Linear HHeH³⁺ along a magnetic field of 4.7e7 T

Nuclei of charges 1, 2 and 1 are fixed on the z axis at −0.4, 0 and 0.4, at distances r₁, r₂ and r₃ from the electron. In atomic units the nonrelativistic electron has H = ½(p + A)² − 100 − 1/r₁ − 2/r₂ − 1/r₃, with A = 100(−y, x, 0), so B = 200, and the lowest Landau level is at 0. In the 3D continuum, enclose E, the lowest level with L_z = 0.

Bounds, including those on constants and percentages, are rounded outwards (lower ones down, upper ones up), as are the least and greatest depths. Gaps and percentages come from the printed numbers.

A share 0.36 of p²/2 holds the united charge's level n = 1 at −8/0.36, and lowers the Landau level by 100(1 − √0.64) ≈ 20.0, so E ≥ −42.3.

The Landau level n costs 200n. Let Vₙ(z) be the attraction's element between levels 0 and n. A unit charge at the origin has V₀ = 10·g, with ζ = 10·|z| and g = √π exp(ζ²) erfc ζ. That peaks at √(100π) ≤ 17.8, where (Vₙ/V₀)² = 1/4, 9/64 and 25/256 for n = 1, 2, 3, and falls as 1/|z| − 0.005/|z|³. On n ≥ 1, a computed matrix norm gives 1/r ≤ 1.61n√B, so the attraction uses at most 4·1.61/√200 ≤ 0.46 of those levels' cost. Completing the square on them puts E between the lowest levels of the 1D wells V₀ (of all the nuclei) and
  W = V₀ + Y/0.54,  Y = Σ Vₙχₙ over all n ≥ 1.
Freezing z gives χₙ = Vₙ/(200n), and Schur's test allows the smoothed χₙ = (200n + ½p_z²)⁻¹Vₙ. The table's Y is summed from unrounded Vₙ.
z | axial attraction | V₀ | V₁ | V₂ | frozen Y | smoothed Y
0 | ∞ | 40.3 | 17.9 | 13 | 2.8 | 1.4
0.2 | 16.7 | 15.2 | 1.13 | 0.22 | 0.0065 | 0.010
0.4 | ∞ | 23.8 | 9.00 | 6.7 | 0.70 | 0.36
0.425 | 45.9 | 19.4 | 5.30 | 3.2 | 0.19 | 0.15
0.45 | 25.6 | 16.4 | 3.29 | 1.7 | 0.064 | 0.068
0.5 | 15.1 | 12.6 | 1.45 | 0.50 | 0.011 | 0.016
0.6 | 9.33 | 8.81 | 0.418 | 0.074 | 8.9e-4 | 0.0014
0.9 | 4.99 | 4.94 | 0.0513 | 0.0021 | 1.3e-5 | 1.5e-5
2.4 | 1.69 | 1.69 | 0.00157 | 4.6e-6 | 1.2e-8 | 1.2e-8

The nodes of u″ = −q²u, q² = 2(depth + ε), count the levels below ε. Take ε = −21.4 with the frozen W's greatest depth in each step, and ε = −16.3 with V₀'s least. Start from u′(0) = 0, by symmetry, and carry q and u′/u unrounded.
z | greatest | q | final u′/u | least | q | final u′/u
0 to 0.02 | 45.5 | 6.94 | −0.970 | 33.5 | 5.87 | −0.691
0.02 to 0.03 | 35.3 | 5.27 | −1.26 | 30.9 | 5.40 | −0.990
0.03 to 0.05 | 32.1 | 4.63 | −1.73 | 26.7 | 4.56 | −1.44
0.05 to 0.08 | 27.3 | 3.44 | −2.20 | 22.3 | 3.46 | −1.88
0.08 to 0.11 | 22.6 | 1.55 | −2.44 | 19.4 | 2.49 | −2.19
0.11 to 0.16 | 19.6 | 1.90i | −2.57 | 16.4 | 0.447 | −2.47
0.16 to 0.26 | 16.6 | 3.10i | −2.18 | 14.6 | 1.84i | −2.82
0.26 to 0.36 | 18.8 | 2.28i | −2.13 | 14.7 | 1.79i | −3.47
0.36 to 0.41 | 25.2 | 2.76 | −2.81 | 18.5 | 2.10 | −4.47
0.41 to 0.49 | 22.6 | 1.55 | −3.89 | 13.1 | 2.53i | −6.14
Beyond 0.49 the depths 13.3 and 0 add a node if u′/u < −4.02 and −5.71. With 0 and 1 nodes in z > 0, −21.4 ≤ E ≤ −16.3.

With fine steps, and χ₁ to χ_N smoothed and used in the trial f(z)(|0⟩ + Σχₙ|n⟩):
N | lower | upper | gap/binding | seconds
0 | −18.78 | −18.29 | 2.7% | 0.5
1 | −18.70 | −18.42 | 1.5% | 0.6
3 | −18.67 | −18.45 | 1.2% | 0.5
10 | −18.67 | −18.46 | 1.1% | 0.5
40 | −18.66 | −18.47 | 1.0% | 0.5
Relative gaps use the electron's binding energy at the best upper bound, 18.47, or about 500 eV. The adiabatic approximation, which keeps V₀ alone, has its level between −18.30 and −18.29. So the fine steps account for a gap of at most 0.055%, and that approximation misses between 0.92% and 2.1% of the binding. The binding energy is overstated 2.3 times by the shared kinetic energy.

The adiabatic state has ⟨V₀⟩ ≈ 21.0 and √⟨z²⟩ ≈ 0.231 (uncertified), and rms distance from the axis √(2/200) ≈ 0.100.

At spacing R the nuclei repel with (9/2)/R:
R | E from | to | total from | to
0.1 | −27.7 | −27.0 | 17.3 | 18.0
0.2 | −23.7 | −23.3 | −1.2 | −0.8
0.3 | −20.8 | −20.5 | −5.8 | −5.5
0.4 | −18.7 | −18.4 | −7.5 | −7.1
0.6 | −16.2 | −16.0 | −8.7 | −8.5
0.8 | −15.0 | −14.7 | −9.4 | −9.0
1.6 | −13.5 | −13.3 | −10.7 | −10.4
These points don't bracket a minimum. A lone He⁺ with L_z = 0 has its lowest level between −12.2 and −12.0, below every total here.